Temple's inequality for Rydberg atoms with blockade on a wheel with seven spokes

The bonds ⟨ij⟩ are 1–2, 1–7, 1–8, 2–3, 2–8, 3–4, 3–8, 4–5, 4–8, 5–6, 5–8, 6–7, 6–8, 7–8. Each atom is 0 or 1 (excited, at energy δ), and bonded atoms are never both excited. Each allowed flip has amplitude −g. Enclose the lowest eigenvalue E₀ for
  (a) g = 1; δ = 1
  (b) g = 3; δ = −1
  (c) g = 2 on site 8 and 3 elsewhere; δ = 4

Bounds on energies and overlaps are rounded outwards (lower ones down, upper ones up). Percentages come from the rounded numbers as printed.

(a) No off-diagonal element is positive, so by Perron–Frobenius some ground state is nonnegative and has every symmetry. Up to the site permutations (1 2 3 4 5 6 7) and (1 2)(3 7)(4 6), the amplitudes (with their weights) are ψ₁ on 00000000 (1), ψ₂ on 10000000 (7), ψ₃ on 00000001 (1), ψ₄ on 10100000 (7), ψ₅ on 10010000 (7), ψ₆ on 10101000 (7). The weight w counts the configurations that share an amplitude. H is symmetric for the squared norm Σ wψ², and ⟨H⟩ = Σ wψ(Hψ)/Σ wψ². On the amplitudes, H acts as
  (Hψ)₁ = −7ψ₂ − ψ₃
  (Hψ)₂ = −ψ₁ + ψ₂ − 2ψ₄ − 2ψ₅
  (Hψ)₃ = −ψ₁ + ψ₃
  (Hψ)₄ = −2ψ₂ + 2ψ₄ − 2ψ₆
  (Hψ)₅ = −2ψ₂ + 2ψ₅ − ψ₆
  (Hψ)₆ = −2ψ₄ − ψ₅ + 3ψ₆

Delete row and column 2. What is left maps (3, 2, 1, 1, 1) to (−2, −1, 0, 1, 0), so none of its levels is below the smallest entry-by-entry ratio of the second vector to the first (Barta). By interlacing, the second level of these equations is at least β = −2/3. Then ⟨(H − E₀)(H − β)⟩ ≥ 0 gives E₀ ≥ ⟨H⟩ − σ²/(β − ⟨H⟩), for a state of variance σ² with ⟨H⟩ < β (Temple), while E₀ ≤ ⟨H⟩.

ψ = (4, 2, 1, 1, 1, 0) has Hψ = (−15, −6, −3, −2, −2, −3), and
  ⟨ψ|ψ⟩ = 16 + 28 + 1 + 7 + 7 = 59
  ⟨ψ|Hψ⟩ = −60 − 84 − 3 − 14 − 14 = −175
  ⟨Hψ|Hψ⟩ = 225 + 252 + 9 + 28 + 28 + 63 = 605
So ⟨H⟩ = −175/59 ≤ −2.9661 and σ² = 605/59 − (175/59)² ≈ 1.4565. In terms of the three sums, Temple's bound is (β⟨ψ|Hψ⟩ − ⟨Hψ|Hψ⟩)/(β⟨ψ|ψ⟩ − ⟨ψ|Hψ⟩), so E₀ ≥ [−(2/3)·(−175) − 605]/[−(2/3)·59 + 175] = −1465/407 ≥ −3.5996.

ψ = (12, 5, 3, 2, 2, 1) has Hψ = (−38, −15, −9, −8, −7, −3), and
  ⟨ψ|ψ⟩ = 144 + 175 + 9 + 28 + 28 + 7 = 391
  ⟨ψ|Hψ⟩ = −456 − 525 − 27 − 112 − 98 − 21 = −1239
  ⟨Hψ|Hψ⟩ = 1444 + 1575 + 81 + 448 + 343 + 63 = 3954
So ⟨H⟩ = −1239/391 ≤ −3.1687 and σ² = 3954/391 − (1239/391)² ≈ 0.0713. Then E₀ ≥ [−(2/3)·(−1239) − 3954]/[−(2/3)·391 + 1239] = −9384/2935 ≥ −3.1973. This state's squared overlap with the ground state is at least (β − ⟨H⟩)/(β − E₀) (Eckart), and so by the lower bound at least 0.988.

Hence −3.1973 ≤ E₀ ≤ −3.1687, a gap of 0.90% of the trial energy's depth below the best unsymmetrized configuration (at 0). Numerically (uncertified) E₀ ≈ −3.1809, so the lower bound has 57% of the slack.

(b) Now
  (Hψ)₁ = −21ψ₂ − 3ψ₃
  (Hψ)₂ = −3ψ₁ − ψ₂ − 6ψ₄ − 6ψ₅
  (Hψ)₃ = −3ψ₁ − ψ₃
  (Hψ)₄ = −6ψ₂ − 2ψ₄ − 6ψ₆
  (Hψ)₅ = −6ψ₂ − 2ψ₅ − 3ψ₆
  (Hψ)₆ = −6ψ₄ − 3ψ₅ − 3ψ₆

Delete row and column 2. What is left maps (1, 1, 4, 2, 5) to (−3, −4, −38, −19, −45), so β = −19/2.

ψ = (4, 3, 1, 2, 2, 2) has Hψ = (−66, −39, −13, −34, −28, −24), and
  ⟨ψ|ψ⟩ = 16 + 63 + 1 + 28 + 28 + 28 = 164
  ⟨ψ|Hψ⟩ = −264 − 819 − 13 − 476 − 392 − 336 = −2300
  ⟨Hψ|Hψ⟩ = 4356 + 10647 + 169 + 8092 + 5488 + 4032 = 32784
So ⟨H⟩ = −2300/164 = −575/41 ≤ −14.0243 and σ² = 32784/164 − (2300/164)² ≈ 3.2189. Then E₀ ≥ [−(19/2)·(−2300) − 32784]/[−(19/2)·164 + 2300] = −781/53 ≥ −14.7359.

ψ = (8, 5, 2, 4, 3, 3) has Hψ = (−111, −71, −26, −56, −45, −42), and
  ⟨ψ|ψ⟩ = 64 + 175 + 4 + 112 + 63 + 63 = 481
  ⟨ψ|Hψ⟩ = −888 − 2485 − 52 − 1568 − 945 − 882 = −6820
  ⟨Hψ|Hψ⟩ = 12321 + 35287 + 676 + 21952 + 14175 + 12348 = 96759
So ⟨H⟩ = −6820/481 ≤ −14.1787 and σ² = 96759/481 − (6820/481)² ≈ 0.1240. Then E₀ ≥ [−(19/2)·(−6820) − 96759]/[−(19/2)·481 + 6820] = −9134/643 ≥ −14.2053. This state's squared overlap with the ground state is at least 0.994.

Hence −14.2053 ≤ E₀ ≤ −14.1787, a gap of 0.24% of the trial energy's depth below the best unsymmetrized configuration (at −3). Numerically E₀ ≈ −14.1891, so the lower bound has 61% of the slack.

(c) Now
  (Hψ)₁ = −21ψ₂ − 2ψ₃
  (Hψ)₂ = −3ψ₁ + 4ψ₂ − 6ψ₄ − 6ψ₅
  (Hψ)₃ = −2ψ₁ + 4ψ₃
  (Hψ)₄ = −6ψ₂ + 8ψ₄ − 6ψ₆
  (Hψ)₅ = −6ψ₂ + 8ψ₅ − 3ψ₆
  (Hψ)₆ = −6ψ₄ − 3ψ₅ + 12ψ₆

Delete row and column 2. What is left maps (2, 1, 1, 1, 1) to (−2, 0, 2, 5, 3), so β = −1.

ψ = (4, 2, 1, 1, 1, 0) has Hψ = (−44, −16, −4, −4, −4, −9), and
  ⟨ψ|ψ⟩ = 16 + 28 + 1 + 7 + 7 = 59
  ⟨ψ|Hψ⟩ = −176 − 224 − 4 − 28 − 28 = −460
  ⟨Hψ|Hψ⟩ = 1936 + 1792 + 16 + 112 + 112 + 567 = 4535
So ⟨H⟩ = −460/59 ≤ −7.7966 and σ² = 4535/59 − (460/59)² ≈ 16.0773. Then E₀ ≥ [460 − 4535]/[−59 + 460] = −4075/401 ≥ −10.1621.

ψ = (13, 5, 2, 2, 2, 1) has Hψ = (−109, −43, −18, −20, −17, −6), and
  ⟨ψ|ψ⟩ = 169 + 175 + 4 + 28 + 28 + 7 = 411
  ⟨ψ|Hψ⟩ = −1417 − 1505 − 36 − 280 − 238 − 42 = −3518
  ⟨Hψ|Hψ⟩ = 11881 + 12943 + 324 + 2800 + 2023 + 252 = 30223
So ⟨H⟩ = −3518/411 ≤ −8.5596 and σ² = 30223/411 − (3518/411)² ≈ 0.2683. Then E₀ ≥ [3518 − 30223]/[−411 + 3518] ≥ −8.5952. This state's squared overlap with the ground state is at least 0.995.

Hence −8.5952 ≤ E₀ ≤ −8.5596, a gap of 0.42% of the trial energy's depth below the best unsymmetrized configuration (at 0). Numerically E₀ ≈ −8.5720, so the lower bound has 65% of the slack.